Sharing out the kinetic energy in H₁₀⁹⁺ as a pentagonal antiprism

Nuclei 1–5 (charge 1) are at height z = 1, 1.7 from the z axis, at azimuths 0°, 72°, …, 288°; nuclei 6–10 (charge 1) are at height z = −1, 1.7 from the z axis, at azimuths 36°, 108°, …, 324°. They are held fixed. An electron in ℝ³, at distances r₁, …, r₁₀ from them, has H = −½Δ − 1/r₁ − … − 1/r₁₀ in atomic units. How well do fragments of fewer than 10 nuclei bound its ground energy E from below?

Bounds are rounded outwards (lower ones down, upper ones up). Gaps, and the percentages of them closed, come from the printed bounds.

The point group D₅d makes all 10 sites equivalent. The distances are
site | to 1–10
1 | 1.998 (×2), 2.26 (×2), 3.23 (×2), 3.40 (×2), 3.94

If H is an average of Hamiltonians with charges on fewer sites, E is at least the average of their ground energies, since H's ground state is a trial state for each of these fragments. If each fragment's weight is shared among its images under D₅d, it's enough to match the total charge 10 on {1–10}. Single atoms do best with charge 10 each, which gives E ≥ −50. For more sites, a search with linear programs picks weights, and charges in steps of 0.5. Beyond pairs it skips some sets of sites, favouring the most spread out. Pairs are certified in spheroidal coordinates, larger fragments by Birman–Schwinger.

With nearest-neighbour pairs:
−½Δ − 5/r₁ − 5/r₂ (sites 1.998 apart) ≥ −15.02, weight 1
Its images average to H, so E ≥ −15.02.

With all pairs:
−½Δ − 5/r₁ − 5/r₈ (sites 3.94 apart) ≥ −13.77, weight 1
Its images average to H, so E ≥ −13.77.

With triples:
−½Δ − 3/r₁ − 3/r₃ − 3/r₉ (sites 3.23, 3.40, 3.40 apart) ≥ −6.40, weight 1/3
−½Δ − 3.5/r₁ − 3.5/r₃ − 3.5/r₉ ≥ −8.39, weight 2/3
The charges add up: (1/3)(9) + (2/3)(10.5) = 10 on {1–10}. So E ≥ −(1/3)(6.40) − (2/3)(8.39) ≥ −7.73.

With quadruples:
−½Δ − 2.5/r₁ − 2.5/r₃ − 2.5/r₈ − 2.5/r₁₀ (sites 3.23, 3.94, 2.26, 2.26, 3.94, 3.23 apart) ≥ −5.81, weight 1
Its images average to H, so E ≥ −5.81.

With quintuples:
−½Δ − 2/r₁ − 2/r₂ − 2/r₄ − 2/r₇ − 2/r₉ (sites 1.998 or more apart) ≥ −5.29, weight 1
Its images average to H, so E ≥ −5.29.

With sextuples:
−½Δ − 1.5/r₁ − 1.5/r₂ − 1.5/r₄ − 1.5/r₇ − 1.5/r₈ − 1.5/r₁₀ (sites 1.998 or more apart) ≥ −4.29, weight 2/3
−½Δ − 2/r₁ − 2/r₂ − 2/r₄ − 2/r₇ − 2/r₈ − 2/r₁₀ ≥ −6.09, weight 1/3
The charges add up: (2/3)(9) + (1/3)(12) = 10 on {1–10}. So E ≥ −(2/3)(4.29) − (1/3)(6.09) ≥ −4.89.

All 10 nuclei together, with 18 Sturmian shells each, give −4.5289 ≤ E ≤ −4.5272 in 3.6 s. Gaps are measured from −4.5272.
fragments | site sets tried | lower | gap/(−E) | previous gap closed | added time
atoms | 1 | −50 | 1004% | – | –
nearest-neighbour pairs | 1 | −15.02 | 232% | 77% | 0.1 s
all pairs | 5 | −13.77 | 204% | 12% | 0.4 s
triples | 4 | −7.73 | 71% | 65% | 12 s
quadruples | 4 | −5.81 | 28% | 60% | 10 s
quintuples | 4 | −5.29 | 17% | 41% | 19 s
sextuples | 4 | −4.89 | 8.0% | 52% | 17 s

By weight, the chosen pairs are 3.94 apart, against 2.86 over all 45 pairs. Searching again without one pair and its equivalents takes −13.77 to −13.98 for {1,8}. The pair bound lets each fragment choose its own state, with these uncertified moments:
state | ⟨−½Δ⟩ | ⟨1/r⟩ at 1–10
{1,8}, charges 5, 5 | 12.5 | 2.63
all 10 | 0.49 | 0.502
On average they pay 12.5 of kinetic energy for 26.3 of attraction, where the real state pays 0.49 for 5.0.

The nuclei repel by at least 16.73, so the −15.02 from nearest-neighbour pairs, unlike the atoms' bound, puts this geometry above −0.5, the energy of hydrogen and 9 distant bare nuclei.